Blume–Capel model on the AlB₂-type lattice, with J₁, J₂, h and D

The infinite AlB₂-type lattice consists of the integer points (x, y, z) with z even and x − y divisible by 3 (type A), or z odd and x − y not divisible by 3 (type B), with metric R² = 2x² + 2xy + 2y² + z². Each site has a spin S = 0 or ±1, and H = Σ J SᵢSⱼ + Σ D Sᵢ² − Σ h Sᵢ, counting each pair once, with couplings labelled by symmetry class.

class | R² | example | pairs per site
1 | 2 | (1,0,1) to (0,1,1), B–B | 1
2 | 3 | (0,0,0) to (1,0,1), A–B | 4

Bound the ground-state energy per site, E₀, for (J₁, J₂, h, D) = (4, 4, 1, 8), (10, 5, 2, 7) and (3, −1, 1, −1).

With spatial averages M = ⟨S⟩, Q = ⟨S²⟩ and C = ⟨SᵢSⱼ⟩, the energy per site is E = J₁C₁ + 4J₂C₂ − (1/3)hM_A − (2/3)hM_B + (1/3)DQ_A + (2/3)DQ_B. An inequality that holds in every state of a small cluster can be averaged over all the cluster's symmetry images. That makes it a linear constraint on these moments in any configuration, periodic or not. Below, a, b, c, … are the values on a cluster's sites, in order, and brackets give the classes of their pairs. Each step adds a constraint that the last optimum violates, and minimizes E again. The steps were picked from a wider search, with the final certificate known.

For (4, 4, 1, 8), E = −(1/3)M_A − (2/3)M_B + (8/3)Q_A + (16/3)Q_B + 4C₁ + 16C₂. Term by term, E ≥ −21 at the moments (M_A, M_B, Q_A, Q_B, C₁, C₂) = (1, 1, 0, 0, −1, −1).
On the site a (1,0,1) [type B], the integer N = a has ⟨N⟩ = M_B and ⟨N²⟩ = Q_B, so N(N−1) ≥ 0 gives L₁ = −M_B + Q_B ≥ 0. It was −1 at the last optimum; now linear programming gives E ≥ −61/3 at (1, 0, 0, 0, −1, −1).
On (0,0,0) [type A], (a)(a−1) ≥ 0 gives L₂ = −M_A + Q_A ≥ 0. It was −1; now E ≥ −20 at (0, 0, 0, 0, −1, −1).
On (0,0,0), (1,0,1) [types AB; in class 2], (a+b)(a+b+1) ≥ 0 gives L₃ = M_A + M_B + Q_A + Q_B + 2C₂ ≥ 0. It was −2; now E ≥ −53/3 at (1, 0, 1, 0, −1, −1).
On the sites of L₃, (a+b)(a+b−1) ≥ 0 gives L₄ = −M_A − M_B + Q_A + Q_B + 2C₂ ≥ 0. It was −2; now E ≥ −37/3 at (−1, 1, 1, 1, −1, −1).
On (1,0,1), (0,1,1) [types BB; in class 1], (a+b)(a+b−1) ≥ 0 gives L₅ = −M_B + Q_B + C₁ ≥ 0. It was −1; now E ≥ −12 at (0, 0, 1, 1, −1, −1).
On the triangle a (0,0,0), b (1,0,1), c (0,1,1) [types ABB; bc in class 1; ab, ac in 2], (3a+2b+2c)(3a+2b+2c−1) ≥ 0 gives L₆ = −3M_A − 4M_B + 9Q_A + 8Q_B + 8C₁ + 24C₂ ≥ 0. It was −15; now E ≥ −14/3 at (1, −1, 1, 1, 3/4, −1).
On the sites of L₅, a + b + ab ≥ −1 in all 3² states, so L₇ = 1 + 2M_B + C₁ ≥ 0. It was −1/4; now E ≥ −79/17 at (15/17, −15/17, 1, 1, 13/17, −1).
On the sites of L₆, (2a+b+c)(2a+b+c+1) ≥ 0 gives L₈ = M_A + M_B + 2Q_A + Q_B + C₁ + 4C₂ ≥ 0. It was −4/17; now E ≥ −13/3 at (7/9, −7/9, 1, 5/9, 5/9, −7/9).
The certificate is E + 13/3 = (1/3)L₃ + L₄ + (1/3)L₆ + (4/3)L₈ + (13/3)(1 − Q_A), in which no term is negative. From above, a search of periodic cells suggests S = −1 on type A and S = +1 on type B. Per cell SᵢSⱼ sums to 3 over 3 and −12 over 12 pairs, and the moments are (−1, 1, 1, 1, 1, −1), so E₀ = −13/3.
Relative to the ordering energy (a uniformly random configuration’s energy minus this one’s), 16/3 + 13/3 = 29/3, the gap went 172%, 166%, 162%, 138%, 83%, 79%, 3.4%, 3.2%, 0, and dropping one constraint reopens it to 1.4% (L₃), 3.4% (L₄), 26% (L₆) or 3.2% (L₈).

For (10, 5, 2, 7), E = −(2/3)M_A − (4/3)M_B + (7/3)Q_A + (14/3)Q_B + 10C₁ + 20C₂. With L₁ to L₈, E ≥ −100/9 at (−1/3, 0, 1, 1, −1, −5/12).
On the sites of L₆, (a+b+c)(a+b+c+1) ≥ 0 gives L₉ = M_A + 2M_B + Q_A + 2Q_B + 2C₁ + 4C₂ ≥ 0. It was −1; now E ≥ −89/9 at (1/3, 0, 1, 1, −1, −1/3).
On the sites of L₆, (a+b+c)(a+b+c−1) ≥ 0 gives L₁₀ = −M_A − 2M_B + Q_A + 2Q_B + 2C₁ + 4C₂ ≥ 0. It was −2/3; now E ≥ −8 at (3/5, −3/10, 1, 1, −2/5, −11/20).
On the sites of L₆, ab + ac + bc ≥ −1 in all 3³ states, so L₁₁ = 1 + C₁ + 2C₂ ≥ 0. It was −1/2; now E ≥ −16/3 at (1, −1/2, 1, 1/2, 0, −1/2).
The certificate is E + 16/3 = (5/6)L₉ + (3/2)L₁₀ + (16/3)L₁₁. Take S = −1 where x − y ≡ 2 mod 3; S = +1 for 1; otherwise S = 0 (3-site cell). Per cell SᵢSⱼ sums to −3 over 3 and 0 over 12 pairs, and the moments are (0, 0, 0, 1, −1, 0), so E₀ = −16/3.
Relative to the ordering energy, 14/3 + 16/3 = 10, the gap went 58%, 46%, 27%, 0, and dropping one constraint reopens it to 13% (L₉), 12% (L₁₀) or 27% (L₁₁).

For (3, −1, 1, −1), E = −(1/3)M_A − (2/3)M_B − (1/3)Q_A − (2/3)Q_B + 3C₁ − 4C₂. With L₁ to L₁₁, E ≥ −25/3 at (1, 0, 1, 1, −1, 1).
On the sites of L₃, (a−b)(a−b−1) ≥ 0 gives L₁₂ = −M_A + M_B + Q_A + Q_B − 2C₂ ≥ 0. It was −1; now E ≥ −8 at (0, 0, 1, 1, −1, 1).
On the sites of L₆, (2b+2c−a)(2b+2c−a−1) ≥ 0 gives L₁₃ = M_A − 4M_B + Q_A + 8Q_B + 8C₁ − 8C₂ ≥ 0. It was −7; now E ≥ −101/18 at (1, −1/12, 1, 1, −5/6, 11/24).
On the sites of L₃, −a + b − ab ≥ −1 in all 3² states, so L₁₄ = 1 − M_A + M_B − C₂ ≥ 0. It was −13/24; now E ≥ −103/19 at (−7/19, −7/19, 1, 1, −5/19, 1).
On the sites of L₆, (b+c−a)(b+c−a+1) ≥ 0 gives L₁₅ = −M_A + 2M_B + Q_A + 2Q_B + 2C₁ − 4C₂ ≥ 0. It was −36/19; now E ≥ −37/7 at (5/7, 5/7, 1, 1, 1/7, 1).
On the sites of L₅, −a − b + ab ≥ −1 in all 3² states, so L₁₆ = 1 − 2M_B + C₁ ≥ 0. It was −2/7; now E ≥ −139/27 at (1/3, 5/9, 1, 1, 1/9, 1).
On the sites of L₆, (b+c−a)(b+c−a−1) ≥ 0 gives L₁₇ = M_A − 2M_B + Q_A + 2Q_B + 2C₁ − 4C₂ ≥ 0. It was −14/9; now E ≥ −44/9 at (1/3, 1/6, 1, 1, −2/3, 5/12).
On the sites of L₆, −ab − ac + bc ≥ −1 in all 3³ states, so L₁₈ = 1 + C₁ − 2C₂ ≥ 0. It was −1/2; now E ≥ −13/3 at (1, 0, 1, 1, −1, 0).
The certificate is E + 13/3 = (1/3)L₁₆ + 2L₁₈ + (1/3)(1 − M_A) + (1/3)(1 − Q_A) + (2/3)(1 − Q_B) + (2/3)(1 + C₁). Take S = −1 where x − y ≡ 1 mod 3; otherwise S = +1 (3-site cell). Per cell SᵢSⱼ sums to −3 over 3 and 0 over 12 pairs, which matches the optimum, so E₀ = −13/3.
Relative to the ordering energy, −2/3 + 13/3 = 11/3, the gap went 109%, 100%, 35%, 30%, 26%, 22%, 15%, 0, and dropping one constraint reopens it to 15% (L₁₈). Dropping just L₁₆ costs nothing. As C₂ = −(1/2)L₁₈ + (1/2)(1 + C₁), any configuration within ε of E₀ has −(1/4)ε ≤ C₂ ≤ (3/4)ε.

The searches whose results were kept took 0.3 s.